Raising a lower bound with T1 and T2 operators, a few at a time: two C–H σ bonds of methyloxirane

Methyloxirane (C₃H₆O, SMILES CC1CO1, with its heavy atoms numbered from the left). Bond lengths in Å: C1–H5, C1–H7 1.09. We keep 4 electrons in 4 delocalized RHF/6-31G orbitals, named by their main parts, and freeze the other 28. Filled in the mean field: 1 = σ(C1–H7) + σ(C1–H5), 2 = σ(C1–H7) − σ(C1–H5). Empty: 3 = σ*(C1–H7) + σ*(C1–H5), 4 = σ*(C1–H7) − σ*(C1–H5).

Let a_p and b_p remove an up and a down electron from orbital p, and E_pq = a_p†a_q + b_p†b_q. Then H = Σ h_pq E_pq + ½ Σ (pq|rs) (E_pq E_rs − δ_qr E_ps) is defined by these rounded integrals, with h_pq = h_qp and (pq|rs) = (qp|rs) = (rs|pq). Any others are set to zero. That can drop small repulsion integrals, apart from their mean field, which we add to h. With that and the rounding, this H is only a model of the active space. Energies are in millihartree.
h11 = −2288, h22 = −2001, h33 = −1316, h44 = −1250, h12 = 2, h13 = −225, h14 = 23, h23 = −8, h24 = −110, h34 = −2
(11|11) = 604, (11|22) = 525, (11|33) = 560, (11|44) = 514, (22|22) = 520, (22|33) = 501, (22|44) = 518, (33|33) = 557, (33|44) = 504, (44|44) = 550
(12|12) = 135, (13|13) = 116, (14|14) = 54, (23|23) = 69, (24|24) = 118, (34|34) = 102
(11|12) = 2, (11|13) = 87, (11|14) = −11, (11|23) = −2, (11|24) = 16, (22|12) = −5, (22|13) = 39, (22|14) = −2, (22|23) = 5, (22|24) = 36, (33|12) = 22, (33|13) = 68, (33|14) = −18, (33|23) = −14, (33|24) = 10, (33|34) = 17, (44|12) = −24, (44|13) = 44, (44|14) = 7, (44|23) = 19, (44|24) = 50, (44|34) = −18
(12|13) = −7, (12|14) = −42, (12|23) = −59, (12|24) = 8, (12|34) = 105, (13|14) = −5, (13|23) = 14, (13|24) = 80, (13|34) = −9, (14|23) = 54, (14|24) = −14, (14|34) = −48, (23|24) = 3, (23|34) = −62, (24|34) = 13

E₀ is the lowest energy of this finite-basis H for N↑ = 2 up and N↓ = 2 down electrons. Write u_p = a_p†a_p and d_p = b_p†b_p for the occupations. ⟨H⟩ is linear in the moments, the expectation values of normal-ordered products, which make up the reduced density matrices (RDMs). As H is real, we can take the state to be real, so that a product and its adjoint have the same moment. We also average every state over exchanging up and down, so that ⟨d1⟩ = ⟨u1⟩ and so on. Minimizing ⟨H⟩ over all values of the moments that meet a chosen set of necessary conditions is a semidefinite program, and gives a lower bound (the variational 2-RDM method, or bootstrap).

The N-representability conditions that we impose are:
- Sum rules: ⟨(N↑ − 2)X⟩ = ⟨(N↓ − 2)X⟩ = 0, where X is 1, a_p†a_q or b_p†b_q.
- The square O†O has ⟨O†O⟩ ≥ 0 for every real combination O of the operators in a chosen basis, so that their moment matrix ⟨A†B⟩ is positive semidefinite. It has a block for each way of changing N↑ and N↓, up to exchanging them: a†a (with b†b and 1), a†b, aa, ba, a†a†, a†b†, a and a†. Complete blocks give the P (pair), Q (hole pair) and G (particle–hole) conditions.

For a cubic operator O, the three-body terms cancel in the anticommutator {O†, O} = O†O + OO†, which we take as its square. So ⟨{O†, O}⟩ ≥ 0 is one more condition on the same moments (Erdahl). Cubic operators in the basis get blocks of their own, with entries ⟨{A†, B}⟩. The blocks are a†aa (with b†ba) and b†aa, which if complete give the T2 condition, and aaa and baa, which give T1.

This H is small enough to diagonalize, so we do that first. To make a trial state, we take the main kets of the exact lowest state, and optimize and round their amplitudes. This trial state, which we don't normalize, gives an upper bound. In its kets, pq creates the singlet pair a_p†b_q† + a_q†b_p†, and pp creates a_p†b_p†.
ψ = 1000|11 22⟩ − 72|11 44⟩ − 60|22 33⟩ − 42|11 33⟩ + 37|12 34⟩ − 26|22 44⟩ + 9|12 33⟩ − 9|12 44⟩ + 9|33 44⟩ − 8|13 24⟩ + 2|22 34⟩
Its energy is U ≈ −5655.750, and its correlation energy, counted from its first ket, is 32. The orbitals hold 1.98, 1.98, 0.02 and 0.02 electrons. By the gap we mean U minus the lower bound, and by a gain or loss a rise or fall of the lower bound. We also use E₀ to judge our progress and decide when to stop.

We start with every linear and quadratic operator in the basis. The bound is then −5656.794.

At each step we look for single operators or small groups that would rule out the current minimizer, and shortlist them, mainly by cheap estimates that use ψ. We try each candidate by solving again, and keep the one that raises the bound most per operator. Those that we show or work through are picked afterwards: the winner, and a sample that favours large gains and violations. Choices are made before rounding, and ties or very near ties are broken arbitrarily. Gains, losses and computed bounds follow from the rounded gaps, so a very small gain or loss shows as zero. Moments, matrix entries, weights and other diagnostics are each rounded from unrounded values, so they can disagree in the last digits, or show as zero when small. Numbers are computed in floating point unless they are called proved. Proved bounds are rounded outwards, and the windows between them come from the printed numbers, as do percentages. By the minimizer we mean the optimal moments, taken near their analytic centre if they aren't unique.

The dual solution is a certificate: it writes ⟨H⟩ as the bound plus nonnegative terms, such as weighted squares. A term's slack is its value in ψ, so the slacks add up to the gap and show where the bound, or ψ, falls short. In a tight certificate, an operator's square can therefore have a large weight only if the operator nearly annihilates ψ. A certificate's split into squares isn't unique, so squares that we quote in different places can come from different splits. If a square averages to −v at the minimizer, forcing it up to zero should raise the bound by about kv²/2, where k is its stiffness. A new operator often gains more than that, since it allows other squares too. One extra solve gives the stiffness of every square: 1/k = gᵀ(∇²Φ)⁻¹g, where g is the gradient of that average with respect to the independent moments, and Φ = −μ Σ log det is the interior-point solver's barrier, summed over the blocks and scalar inequalities, at the central path's point with μ = gap/200.

Step 1. The gap is 1.044. We try 22 candidates, and show 11.
Terms with most slack, taking at most one from each block: the square of a1†a2 + b1†b2 + 0.9 a3†a4 + 0.9 b3†b4 + … with weight 195 has 0.46.
(a) The minimizer has ⟨u3d3⟩ = 0.0062 (0.0055 in ψ) and ⟨u3⟩ = 0.00865 (0.00890 in ψ). For A = b3†a3a2 and B = b3†a4a1,
⟨{A†, A}⟩ = ⟨u3⟩ + ⟨u2u3⟩ − ⟨u2d3⟩ − ⟨u3d3⟩ = 0.0030
⟨{A†, B}⟩ = ⟨a1†a4†a3a2⟩ = −0.00592, ⟨{B†, B}⟩ = ⟨u3⟩ + ⟨u1u4⟩ − ⟨u1d3⟩ − ⟨u3d4⟩ = 0.0091
So O = A + 0.6B has ⟨{O†, O}⟩ = −0.00083, against 0.00012 in ψ.
Adding b3†a4a1 and b3†a3a2 would give the enlarged matrix the lowest eigenvalue −0.00061, whose eigenvector's square has stiffness 2600000, which suggests a gain of 0.48. They gain 0.397, though neither helps alone.
(b) For A = b2†a3a2 and B = b2†a4a1,
⟨{A†, A}⟩ = ⟨u2⟩ + ⟨u2u3⟩ − ⟨u2d2⟩ − ⟨u2d3⟩ = 0.0031
⟨{A†, B}⟩ = ⟨a1†a4†a3a2⟩ = −0.00592, ⟨{B†, B}⟩ = ⟨u2⟩ + ⟨u1u4⟩ − ⟨u1d2⟩ − ⟨u2d4⟩ = 0.0090
So O = A + 0.6B has ⟨{O†, O}⟩ = −0.00076, against 0.00022 in ψ.
Adding b2†a4a1 and b2†a3a2 would give eigenvalue −0.00056 and stiffness 2600000, so we expect 0.41. They gain 0.334, though neither helps alone.
Gains from other candidates: b3†a4a1, b3†a3a2 and b4†a4a2 → 0.433; b3†a4a2, b4†a4a1 and b4†a3a2 → 0.488; b3†a4a3 → 0.003; b4†a4a1 and b4†a3a2 → 0.376; b3a2a1 → 0.003; b1a4a1 and b1a3a2 → 0.350; b2a4a1 and b2a3a2 → 0.334; b3a4a1 and b3a3a2 → 0.397; b4a4a1 and b4a3a2 → 0.376.
We keep b3†a4a1 and b3†a3a2. Since b3†a4a1 takes an electron from the nearly empty orbital 4, and its adjoint puts an electron into the nearly full orbital 1, both nearly annihilate ψ, and its square averages to only 0.0088 there. The new certificate has b3†a4a1 in the square of b3†a3a2 + 0.66 b3†a4a1, with weight 677.

Step 2. The gap is 0.647. We try 23 candidates, and show 7.
Slack in each block or other part of the certificate, leaving out any that rounds to zero: a†a 0.36, a†b 0.09, aa 0.01, ba 0.10, a†a† 0.02, a†b† 0.01, b†aa 0.06.
Terms with most slack: the square of a1†a2 + b1†b2 + 0.87 a3†a4 + 0.87 b3†b4 + … with weight 106 has 0.21; the square of a4†b3 + 0.9 a3†b4 + 0.63 a1†b2 + 0.53 a1†b4 + … with weight 43 has 0.07; the square of b3a2 − b2a3 + 0.8 b4a1 − 0.8 b1a4 + … with weight 53 has 0.07.
(a) The minimizer has ⟨u4⟩ = 0.0098 (0.0094 in ψ) and ⟨u2d4⟩ = 0.0023 (0.0028 in ψ). For A = b4a4a2, B = b3a3a2 and C = b3a3a1,
⟨{A†, A}⟩ = 1 − ⟨u2⟩ − 2⟨u4⟩ + ⟨u2u4⟩ + ⟨u2d4⟩ + ⟨u4d4⟩ = 0.0017
⟨{A†, B}⟩ = ⟨a3†b3†b4a4⟩ = 0.0046, ⟨{B†, B}⟩ = 1 − ⟨u2⟩ − 2⟨u3⟩ + ⟨u2u3⟩ + ⟨u2d3⟩ + ⟨u3d3⟩ = 0.0087
⟨{A†, C}⟩ = 0, ⟨{B†, C}⟩ = −⟨a1†a2⟩ + ⟨u3a1†a2⟩ + ⟨d3a1†a2⟩ = −0.0017, ⟨{C†, C}⟩ = 1 − ⟨u1⟩ − 2⟨u3⟩ + ⟨u1u3⟩ + ⟨u1d3⟩ + ⟨u3d3⟩ = 0.002
So O = A − 0.5B − 0.3C has ⟨{O†, O}⟩ = −0.0011, against 0.00011 in ψ.
Adding b3a3a1, b3a3a2 and b4a4a2 would give eigenvalue −0.00087 and stiffness 330000, so we expect 0.12. They gain 0.141, though none of them helps alone.
(b) The minimizer has ⟨u1u3⟩ = 0.0023 (0.0032 in ψ) and ⟨u3d4⟩ = 0.0040 (0.0034 in ψ). For A = b4†a3a1 and B = b3†a4a1,
⟨{A†, A}⟩ = ⟨u4⟩ + ⟨u1u3⟩ − ⟨u1d4⟩ − ⟨u3d4⟩ = 0.0017
⟨{A†, B}⟩ = −⟨a3†b3†b4a4⟩ = −0.0046, ⟨{B†, B}⟩ = ⟨u3⟩ + ⟨u1u4⟩ − ⟨u1d3⟩ − ⟨u3d4⟩ = 0.0087
So O = A + 0.5B has ⟨{O†, O}⟩ = −0.00073, against 0.00041 in ψ.
Adding b4†a3a1 would give eigenvalue −0.00069 and stiffness 290000, so we expect 0.069. It gains 0.098.
Gains from other candidates: b1†a2a1 → 0.017; b3†a3a1, b4†a3a1 and b4†a4a2 → 0.274; b4†a3a1, b4†a3a2 and b4†a4a2 → 0.284; b4†a4a2 → 0.036; b2a3a1 and b1a4a1 → 0.071.
We keep b4†a3a1. Since b4†a3a1 takes an electron from the nearly empty orbital 3, and its adjoint puts an electron into the nearly full orbital 1, both nearly annihilate ψ, and its square averages to only 0.0026 there. The new certificate has b4†a3a1 in the square of b3†a3a2 + 0.77 b3†a4a1 + 0.26 b4†a3a1, with weight 610.

Step 3. The gap is 0.549. We try 24 candidates, and show 10.
(a) The minimizer has ⟨u4d4⟩ = 0.0069 (0.0060 in ψ) and ⟨u2u4⟩ = 0.0017 (0.0021 in ψ). For A = b4†a4a2 and B = b3†a4a1,
⟨{A†, A}⟩ = ⟨u4⟩ + ⟨u2u4⟩ − ⟨u2d4⟩ − ⟨u4d4⟩ = 0.00191
⟨{A†, B}⟩ = −⟨a1†b4†b3a2⟩ = 0.00466, ⟨{B†, B}⟩ = ⟨u3⟩ + ⟨u1u4⟩ − ⟨u1d3⟩ − ⟨u3d4⟩ = 0.0092
So O = A − 0.5B has ⟨{O†, O}⟩ = −0.00045, against 0.000075 in ψ.
Adding b4†a4a2 would give eigenvalue −0.00046 and stiffness 530000, so we expect 0.056. It gains 0.080.
(b) The minimizer has ⟨u1u3⟩ = 0.0026 (0.0032 in ψ) and ⟨u4⟩ = 0.00974 (0.00939 in ψ). For A = b4a3a1, B = b3a3a2 and C = b4a4a2,
⟨{A†, A}⟩ = 1 − ⟨u1⟩ − ⟨u3⟩ − ⟨u4⟩ + ⟨u1u3⟩ + ⟨u1d4⟩ + ⟨u3d4⟩ = 0.00191
⟨{A†, B}⟩ = ⟨a1†b4†b3a2⟩ = −0.00466, ⟨{B†, B}⟩ = 1 − ⟨u2⟩ − 2⟨u3⟩ + ⟨u2u3⟩ + ⟨u2d3⟩ + ⟨u3d3⟩ = 0.0092
⟨{A†, C}⟩ = ⟨a1†a3†a4a2⟩ = −0.0020, ⟨{B†, C}⟩ = ⟨a3†b3†b4a4⟩ = 0.0046, ⟨{C†, C}⟩ = 1 − ⟨u2⟩ − 2⟨u4⟩ + ⟨u2u4⟩ + ⟨u2d4⟩ + ⟨u4d4⟩ = 0.0024
So O = A + 0.7B − 0.4C has ⟨{O†, O}⟩ = −0.00070, against 0.00020 in ψ.
Adding b4a3a1, b3a3a2 and b4a4a2 would give eigenvalue −0.00045 and stiffness 530000, so we expect 0.054. They gain 0.072, though none of them helps alone.
(c) The minimizer has ⟨u1u3⟩ = 0.0026 (0.0032 in ψ) and ⟨u2d3⟩ = 0.0046 (0.0050 in ψ). For A = b2a3a1, B = b1a4a1 and C = b1a4a2,
⟨{A†, A}⟩ = 1 − ⟨u1⟩ − ⟨u2⟩ − ⟨u3⟩ + ⟨u1u3⟩ + ⟨u1d2⟩ + ⟨u2d3⟩ = 0.00189
⟨{A†, B}⟩ = ⟨a1†b4†b3a2⟩ = −0.00466, ⟨{B†, B}⟩ = 1 − 2⟨u1⟩ − ⟨u4⟩ + ⟨u1u4⟩ + ⟨u1d1⟩ + ⟨u1d4⟩ = 0.0091
⟨{A†, C}⟩ = 0, ⟨{B†, C}⟩ = −⟨a1†a2⟩ + ⟨d1a1†a2⟩ + ⟨u4a1†a2⟩ = 0.0014, ⟨{C†, C}⟩ = 1 − ⟨u1⟩ − ⟨u2⟩ − ⟨u4⟩ + ⟨u1d2⟩ + ⟨u1d4⟩ + ⟨u2u4⟩ = 0.002
So O = A + 0.5B − 0.3C has ⟨{O†, O}⟩ = −0.00074, against 0.00012 in ψ.
Adding b2a3a1, b1a4a1 and b1a4a2 would give eigenvalue −0.00055 and stiffness 390000, so we expect 0.059. They gain 0.068, though none of them helps alone.
Gains from other candidates: b2†b4a1 and b2†b3a2 → 0.028; b1†a2a1 → 0.041; b2†a4a3 → 0.043; b3†a3a1 → 0.056; b3†a4a2 → 0.061; b4a4a1 and b3a4a2 → 0.056; b2a4a3 → 0.003.
We keep b4†a4a2. The new certificate has b4†a4a2 in the square of b3†a4a1 − 0.88 b4†a4a2 + 0.83 b4†a3a1 + 0.21 b3†a3a2, with weight 144, and its cross terms with b4†a4a2 supply 254 of the coefficient 420 of ⟨a1†b4†b3a2⟩ in ⟨H⟩.

Step 4. The gap is 0.469. We try 24 candidates, and show 12.
Slack by part: a†a 0.214, a†b 0.014, aa 0.016, ba 0.037, a†a† 0.016, a†b† 0.031, b†aa 0.141.
Terms with most slack: the square of b3†a4a1 + 0.97 b3†a3a2 + 0.38 b4†a3a1 − 0.37 b4†a4a2 with weight 423 has 0.13; the square of a2†a3 + b2†b3 + 0.87 a1†a4 + 0.87 b1†b4 + … with weight 134 has 0.09.
(a) The minimizer has ⟨u2d4⟩ = 0.0023 (0.0028 in ψ). For A = b1†b4a2 and B = b2†b4a1,
⟨{A†, A}⟩ = ⟨u1⟩ − ⟨u1u4⟩ − ⟨u1d2⟩ + ⟨u2d4⟩ = 0.00183
⟨{A†, B}⟩ = −⟨a1†b1†b2a2⟩ = −0.00427, ⟨{B†, B}⟩ = ⟨u2⟩ − ⟨u1d2⟩ + ⟨u1d4⟩ − ⟨u2u4⟩ = 0.0089
So O = A + 0.5B has ⟨{O†, O}⟩ = −0.00022, against 0.00040 in ψ.
Adding b1†b4a2 and b2†b4a1 would give eigenvalue −0.00018 and stiffness 250000, so we expect 0.004. They gain 0.004, though neither helps alone.
(b) The minimizer has ⟨u3d4⟩ = 0.00371 (0.00342 in ψ) and ⟨u1u3⟩ = 0.00289 (0.00316 in ψ). For A = b4†a3a1, B = b3†a4a1 and C = b4†a3a2,
⟨{A†, A}⟩ = ⟨u4⟩ + ⟨u1u3⟩ − ⟨u1d4⟩ − ⟨u3d4⟩ = 0.00205
⟨{A†, B}⟩ = −⟨a3†b3†b4a4⟩ = −0.00422, ⟨{B†, B}⟩ = ⟨u3⟩ + ⟨u1u4⟩ − ⟨u1d3⟩ − ⟨u3d4⟩ = 0.0090
⟨{A†, C}⟩ = ⟨u3a1†a2⟩ − ⟨d4a1†a2⟩ = −0.0021, ⟨{B†, C}⟩ = 0, ⟨{C†, C}⟩ = ⟨u4⟩ + ⟨u2u3⟩ − ⟨u2d4⟩ − ⟨u3d4⟩ = 0.009
So O = A + 0.5B + 0.2C has ⟨{O†, O}⟩ = −0.00040, against 0.000053 in ψ.
Adding b4†a3a2 would give eigenvalue −0.00039 and stiffness 1400000, so we expect 0.11. It gains 0.106.
(c) The minimizer has ⟨u1d3⟩ = 0.0034 (0.0039 in ψ). For A = b3a2a1 and B = b2a4a2,
⟨{A†, A}⟩ = 1 − ⟨u1⟩ − ⟨u2⟩ − ⟨u3⟩ + ⟨u1u2⟩ + ⟨u1d3⟩ + ⟨u2d3⟩ = 0.00001
⟨{A†, B}⟩ = −⟨a1†b3†b2a4⟩ = 0.00066, ⟨{B†, B}⟩ = 1 − 2⟨u2⟩ − ⟨u4⟩ + ⟨u2u4⟩ + ⟨u2d2⟩ + ⟨u2d4⟩ = 0.0019
So O = A − 0.3B has ⟨{O†, O}⟩ = −0.00022, against 0.000021 in ψ.
Adding b3a2a1 and b2a4a2 would give eigenvalue −0.00020 and stiffness 1800000, so we expect 0.036. They gain 0.034, though neither helps alone.
Gains from other candidates: b2†a2a1 → 0.072; b3†a3a1 → 0.096; b3†a4a2 → 0.090; b3†a4a3 → 0.007; b4†a4a1 → 0.075; b4†a4a3 → 0.000; b3a2a1, b1a4a1 and b1a3a2 → 0.066; b3a3a1 and b2a4a3 → 0.050; b4a4a1 and b2a4a3 → 0.054.
We keep b4†a3a2. The new certificate has b4†a3a2 in the square of b3†a4a1 + 0.69 b4†a3a1 − 0.65 b4†a4a2 + 0.16 b4†a3a2 + …, with weight 303, and its cross terms with b4†a3a2 supply −66 of the coefficient −96 of ⟨d4a1†a2⟩ in ⟨H⟩.

Step 5. The gap is 0.363. We try 22 candidates, and show 10.
(a) The minimizer has ⟨u2d4⟩ = 0.0023 (0.0028 in ψ) and ⟨u4⟩ = 0.00961 (0.00939 in ψ). For A = b4a2a1 and B = b2a3a2,
⟨{A†, A}⟩ = 1 − ⟨u1⟩ − ⟨u2⟩ − ⟨u4⟩ + ⟨u1u2⟩ + ⟨u1d4⟩ + ⟨u2d4⟩ = −0.00008
⟨{A†, B}⟩ = −⟨a1†b4†b2a3⟩ = −0.0016, ⟨{B†, B}⟩ = 1 − 2⟨u2⟩ − ⟨u3⟩ + ⟨u2u3⟩ + ⟨u2d2⟩ + ⟨u2d3⟩ = 0.009
So O = A + 0.2B has ⟨{O†, O}⟩ = −0.00036, against 0.000056 in ψ.
Adding b4a2a1 and b2a3a2 would give eigenvalue −0.00035 and stiffness 1300000, so we expect 0.080. They gain 0.079, and separately they gain 0.006 and 0.000.
(b) The minimizer has ⟨u2u3⟩ = 0.00539 (0.00561 in ψ). For A = b3†a3a2, B = b3†a4a3 and C = b3†a4a1,
⟨{A†, A}⟩ = ⟨u3⟩ + ⟨u2u3⟩ − ⟨u2d3⟩ − ⟨u3d3⟩ = 0.00359
⟨{A†, B}⟩ = −⟨u3a2†a4⟩ + ⟨d3a2†a4⟩ = 0.00019, ⟨{B†, B}⟩ = ⟨u3⟩ + ⟨u3u4⟩ − ⟨u3d3⟩ − ⟨u3d4⟩ = 0.00008
⟨{A†, C}⟩ = ⟨a1†a4†a3a2⟩ = −0.00568, ⟨{B†, C}⟩ = ⟨u4a1†a3⟩ − ⟨d3a1†a3⟩ = −0.00004, ⟨{C†, C}⟩ = ⟨u3⟩ + ⟨u1u4⟩ − ⟨u1d3⟩ − ⟨u3d4⟩ = 0.00900
So O = A − 0.9B + 0.6C has ⟨{O†, O}⟩ = −0.00022, against 0.00022 in ψ.
Adding b3†a4a3 would give eigenvalue −0.00011 and stiffness 570000, so we expect 0.003. It gains 0.006.
(c) The minimizer has ⟨a1†b4†b2a3⟩ = 0.0016 (0.0010 in ψ; coefficient 320 in ⟨H⟩). For A = b1†a2a1 and B = b3†a4a1,
⟨{A†, A}⟩ = ⟨u1⟩ + ⟨u1u2⟩ − ⟨u1d1⟩ − ⟨u1d2⟩ = 0.00006
⟨{A†, B}⟩ = −⟨a1†b4†b2a3⟩ = −0.00157, ⟨{B†, B}⟩ = ⟨u3⟩ + ⟨u1u4⟩ − ⟨u1d3⟩ − ⟨u3d4⟩ = 0.0090
So O = A + 0.2B has ⟨{O†, O}⟩ = −0.00021, against 0.000062 in ψ.
Adding b1†a2a1 would give eigenvalue −0.00032 and stiffness 1600000, so we expect 0.082. It gains 0.100.
Gains from other candidates: b1†a4a3 → 0.037; b2†a2a1 → 0.063; b2†a4a1 and b4†a4a3 → 0.080; b3†a4a2 → 0.015; b4a2a1 and b1a4a2 → 0.049; b3a3a1 and b2a4a3 → 0.050; b2a4a3 → 0.002.
We keep b1†a2a1.

Step 6. The gap is 0.263. We try 23 candidates.
As a check, we then solve for each operator not yet in block b†aa, with these gains: b1†a3a1 → 0.000; b1†a4a1 → 0.001; b1†a3a2 → 0.001; b1†a4a2 → 0.001; b1†a4a3 → 0.050; b2†a2a1 → 0.044; b2†a3a1 → 0.009; b2†a4a1 → 0.000; b2†a3a2 → 0.000; b2†a4a2 → 0.004; b2†a4a3 → 0.002; b3†a2a1 → 0.000; b3†a3a1 → 0.016; b3†a4a2 → 0.005; b3†a4a3 → 0.009; b4†a2a1 → 0.000; b4†a4a1 → 0.015; b4†a4a3 → 0.002.
And for each not yet in block baa: b1a2a1 → 0.000; b2a2a1 → 0.000; b3a2a1 → 0.003; b4a2a1 → 0.000; b1a3a1 → 0.000; b2a3a1 → 0.000; b3a3a1 → 0.000; b4a3a1 → 0.000; b1a4a1 → 0.000; b2a4a1 → 0.000; b3a4a1 → 0.000; b4a4a1 → 0.000; b1a3a2 → 0.000; b2a3a2 → 0.000; b3a3a2 → 0.000; b4a3a2 → 0.000; b1a4a2 → 0.000; b2a4a2 → 0.000; b3a4a2 → 0.000; b4a4a2 → 0.000; b1a4a3 → 0.000; b2a4a3 → 0.009; b3a4a3 → 0.000; b4a4a3 → 0.000.
The best of these is also the best of our candidates. We keep b1†a4a3.

Step 7. The gap is 0.213. We try 24 candidates, and show 7.
Terms with most slack: the square of a2†a3 + b2†b3 + 0.78 a1†a4 + 0.78 b1†b4 + … with weight 175 has 0.06; the square of a4†b4 + 0.97 a3†b3 + 0.36 a1†b1 + 0.36 a2†b2 + … with weight 251 has 0.027.
add | lowest eigenvector of the enlarged matrix | eigenvalue −v | eigenvector's square in ψ | k | kv²/2 | gain
b1†a3a2, b2†a3a1 | 0.6 b2†a3a1 + 0.6 b4†a3a1 − 0.3 b1†a2a1 + 0.3 b1†a3a2 + … | −0.00026 | 0.000093 | 260000 | 0.009 | 0.018
b2†a2a1 | 0.9 b2†a2a1 + 0.3 b1†a2a1 + 0.2 b4†a4a2 − 0.1 b4†a3a2 + … | −0.00024 | 0.000001 | 1500000 | 0.043 | 0.041
b2†a4a2 | 0.6 b3†a3a2 + 0.6 b1†a2a1 + 0.5 b3†a4a1 + 0.1 b2†a4a2 + … | −0.000040 | 0.000049 | 2900000 | 0.002 | 0.007
b3†a4a3 | 0.7 b3†a4a3 + 0.5 b4†a4a2 − 0.4 b3†a4a1 − 0.4 b3†a3a2 + … | −0.00021 | 0.000068 | 580000 | 0.013 | 0.020
b3a3a1, b2a4a3 | b2a4a3 − 0.2 b3a3a1 | −0.00018 | 0.000013 | 1800000 | 0.029 | 0.029
b4a4a1, b2a4a3 | b2a4a3 − 0.1 b4a4a1 | −0.00021 | 0.000003 | 1500000 | 0.033 | 0.031
b2a4a3 | b2a4a3 | −0.000074 | 0.00013 | 1900000 | 0.005 | 0.005
We keep b2†a2a1.

Step 8. The gap is 0.172. We try 22 candidates, and show 8.
add | eigenvector | −v | in ψ | k | kv²/2 | gain
b1†a3a2 | 0.7 b1†a2a1 + 0.5 b4†a4a2 + 0.3 b3†a3a2 + 0.03 b1†a3a2 + … | −0.0000070 | 0.0000076 | 29000000 | 0.001 | 0.002
b1†a4a2 | 0.8 b2†a2a1 + 0.4 b4†a4a2 + 0.4 b1†a2a1 − 0.05 b1†a4a2 + … | −0.0000072 | 0.000011 | 31000000 | 0.001 | 0.002
b2†a4a3 | 0.7 b4†a3a1 + 0.4 b4†a4a2 − 0.4 b3†a3a2 + 0.004 b2†a4a3 + … | −0.0000076 | 0.0000019 | 70000000 | 0.002 | 0.004
b3†a4a3 | 0.6 b3†a4a3 − 0.5 b3†a4a1 + 0.4 b4†a4a2 − 0.4 b3†a3a2 + … | −0.00022 | 0.000061 | 610000 | 0.015 | 0.025
b4†a4a3 | 0.6 b3†a4a1 + 0.5 b4†a4a3 + 0.4 b4†a3a1 − 0.4 b4†a4a2 + … | −0.000040 | 0.000044 | 490000 | <0.001 | 0.001
b3a2a1, b4a3a1, b3a3a2 | 0.7 b4a3a1 − 0.6 b3a2a1 + 0.4 b3a3a2 | −0.00014 | 0.000074 | 910000 | 0.009 | 0.011
b4a2a1, b1a3a1 | b4a2a1 + 0.2 b1a3a1 | −0.000050 | 0.0000068 | 4700000 | 0.006 | 0.009
b4a2a1, b2a3a2 | b4a2a1 + 0.1 b2a3a2 | −0.000056 | 0.0000014 | 4800000 | 0.008 | 0.011
We keep b3†a4a3.

Step 9. The gap is 0.147. We try 22 candidates, and show 7.
Slack by part: a†a 0.076, a†b 0.022, ba 0.013, a†b† 0.015, b†aa 0.021.
add | eigenvector | −v | in ψ | k | kv²/2 | gain
b1†a4a1 | 0.7 b3†a3a2 + 0.4 b3†a4a1 − 0.4 b3†a4a3 − 0.1 b1†a4a1 + … | −0.000018 | 0.000012 | 5600000 | 0.001 | 0.002
b1†a3a2, b2†a4a2, b3†a4a2 | 0.6 b3†a4a2 + 0.4 b3†a4a3 − 0.4 b2†a4a2 + 0.3 b4†a3a2 + … | −0.00015 | 0.000039 | 390000 | 0.004 | 0.021
b1†a3a2 | 0.5 b3†a3a2 + 0.5 b1†a2a1 + 0.4 b3†a4a1 + 0.08 b1†a3a2 + … | −0.000028 | 0.000014 | 6100000 | 0.002 | 0.007
b2†a4a2 | 0.6 b3†a3a2 + 0.5 b3†a4a1 − 0.4 b3†a4a3 + 0.1 b2†a4a2 + … | −0.000029 | 0.000019 | 4700000 | 0.002 | 0.005
b2†a4a3 | 0.7 b4†a3a1 − 0.5 b3†a3a2 + 0.4 b4†a4a2 + 0.006 b2†a4a3 + … | −0.000013 | 0.0000048 | 36000000 | 0.003 | 0.006
b3†a4a2 | 0.7 b3†a4a2 + 0.4 b3†a4a3 + 0.3 b4†a3a2 − 0.3 b3†a3a2 + … | −0.000074 | 0.000040 | 1000000 | 0.003 | 0.007
b4a2a1, b2a3a2 | b4a2a1 + 0.1 b2a3a2 | −0.000041 | 0.0000014 | 4900000 | 0.004 | 0.008
We keep b1†a3a2, b2†a4a2 and b3†a4a2.

In tables, O combines the new operators, and perhaps some already in the basis, so that its square has a negative average at the minimizer.

Steps 10 and 11, showing only what we keep:
step | gap | add | O | ⟨{O†, O}⟩ | in ψ | gain
10 | 0.126 | b2†a3a1 | b1†a2a1 + 0.5 b2†a3a1 + 0.24 b1†a3a2 + 0.1 b3†a4a1 | −0.000082 | 0.000068 | 0.020
11 | 0.106 | b4†a4a3 | b3†a4a2 + 0.9 b4†a4a3 + 0.56 b4†a3a2 + 0.3 b4†a3a1 − 0.01 b1†a4a3 | −0.00011 | 0.00016 | 0.015

With 14 operators added, the bound is −5655.841 and the gap is 0.091. We stop here, because little is left to gain in this way.

To judge what completing one block would gain, we can add up kv²/2 over the negative eigenvectors that it would have at the last minimizer:
block | lowest eigenvalue | Σ kv²/2 | gain
a†aa | −0.00021 | 0.20 | 0.067
b†aa | −0.00011 | 0.049 | 0.043
aaa | 0 | 0 | 0.000
baa | −0.00011 | 0.049 | 0.043
Completing every cubic block would leave a gap of 0.024.

To see which of the first 10 choices still matter, we take each out of the final basis in turn:
operators | gain when added | loss if removed now
b3†a4a1, b3†a3a2 | 0.397 | 0.449
b4†a3a1 | 0.098 | 0.094
b4†a4a2 | 0.080 | 0.088
b4†a3a2 | 0.106 | 0.021
b1†a2a1 | 0.100 | 0.029
b1†a4a3 | 0.050 | 0.084
b2†a2a1 | 0.041 | 0.027
b3†a4a3 | 0.025 | 0.020
b1†a3a2, b2†a4a2, b3†a4a2 | 0.021 | 0.051
b2†a3a1 | 0.020 | 0.025

Call an orbital full if it holds over 1.5 electrons in ψ, empty if under 0.5, and otherwise half-full. This is what the bound loses when a whole class of operators is taken out of the basis, leaving aside the constant and any linear operators:
takes electrons from | puts them into | operators | loss
full, full | full | 2 | 0.066
empty, full | full | 3 | 0.044
empty, empty | full | 1 | 0.084
empty, full | empty | 6 | 0.568
empty, empty | empty | 2 | 0.028

A cheaper search takes the candidate with the highest score per operator at each step, without trying the others. Let −v be the lowest eigenvalue that the candidate's block would have at the minimizer, and s the average in ψ of that eigenvector's square. From the same start, each score picks up to 13 operators, and stops sooner if it finds no candidate that fits. These are its picks, and the gap after each:
By the violation v: b3†a4a1 and b3†a3a2 → 0.647; b4†a3a1 → 0.549; b3†a3a1 → 0.493; b4†a3a2 → 0.398; b1†a2a1 → 0.291; b4†a4a2 → 0.247; b2†a2a1 → 0.211; b1†a4a3 → 0.167; b3†a4a3 → 0.146; b4†a4a3 → 0.141; b1†a3a1 → 0.118; b3†a4a2 → 0.106.
By the relative violation v/(v + s): b2†a2a1 → 1.042; b4†a4a1 → 1.040; b3†a3a1 → 1.017; b4†a3a2 → 0.528; b3†a4a2 → 0.393; b1†a2a1 → 0.325; b4†a4a2 → 0.235; b2†a4a3 → 0.186; b3†a3a2 → 0.176; b3†a4a1 → 0.146; b4†a4a3 → 0.140; b1†a4a2 → 0.127; b2†a4a1 → 0.095.
By their product v²/(v + s): b4†a4a1 and b4†a3a2 → 0.668; b3†a4a2 → 0.556; b4†a4a2 → 0.498; b3†a3a1 → 0.375; b2†a2a1 → 0.294; b3†a4a1 → 0.245; b1†a2a1 → 0.208; b2†a4a3 → 0.149; b4†a4a3 → 0.142; b2†a4a1 and b2†a3a2 → 0.117; b3†a4a3 → 0.101.
By the estimate kv²/2, capped at gap × v/(v + s): b3†a4a1 and b3†a3a2 → 0.647; b3†a3a1, b4†a3a1 and b4†a4a2 → 0.373; b1†a2a1 → 0.294; b4†a4a1 → 0.226; b1†a4a3 → 0.198; b4†a3a2 → 0.161; b3†a4a3 → 0.141; b4†a4a3 → 0.133; b1†a3a1 → 0.123; b2†a4a1 → 0.114.
The search above left 0.106 after 13 operators.

The sum-of-squares certificate for the conditions that we chose, rounded to rational numbers and verified in exact arithmetic, proves E₀ ≥ −5655.842. These are some of its main squares:
weight | operator | slack
350 | b3a3 + 0.87 b4a4 + 0.11 b2a2 − 0.09 b4a3 + … | 0.003
267 | b2†b4 + 0.67 b1†b3 + 0.47 a2†a4 + 0.41 a1†a3 + … | 0.019
968 | b3†a3a2 + 0.42 b3†a4a1 − 0.37 b4†a3a1 + 0.13 b2†a4a2 + … | 0.008
893 | b4†a4a2 − 0.4 b3†a4a1 − 0.19 b2†a2a1 + 0.18 b4†a3a1 + … | 0.006
698 | b4†a3a1 + 0.51 b3†a4a1 + 0.33 b4†a3a2 + 0.24 b3†a4a2 + … | 0.004
242 | b4†a4a3 + 0.78 b2†a4a2 − 0.29 b1†a3a2 + 0.28 b2†a2a1 + … | 0.001
To see why b3a3 and b2a2 go together, note that b3a3|11 33⟩ = b2a2|11 22⟩. These kets have amplitudes −42 and 1000 in ψ, so they cancel in b3a3 + 0.042 b2a2. Its square averages to 0.0038 in ψ, against 0.0055 for b3a3 alone.

With the trial state, we have proved −5655.842 ≤ E₀ ≤ −5655.749, a window of 0.093, or 0.29% of ψ's correlation energy. Our earlier diagonalization gave E₀ ≈ −5655.774, so the lower bound is off by 0.068 and the upper by 0.025.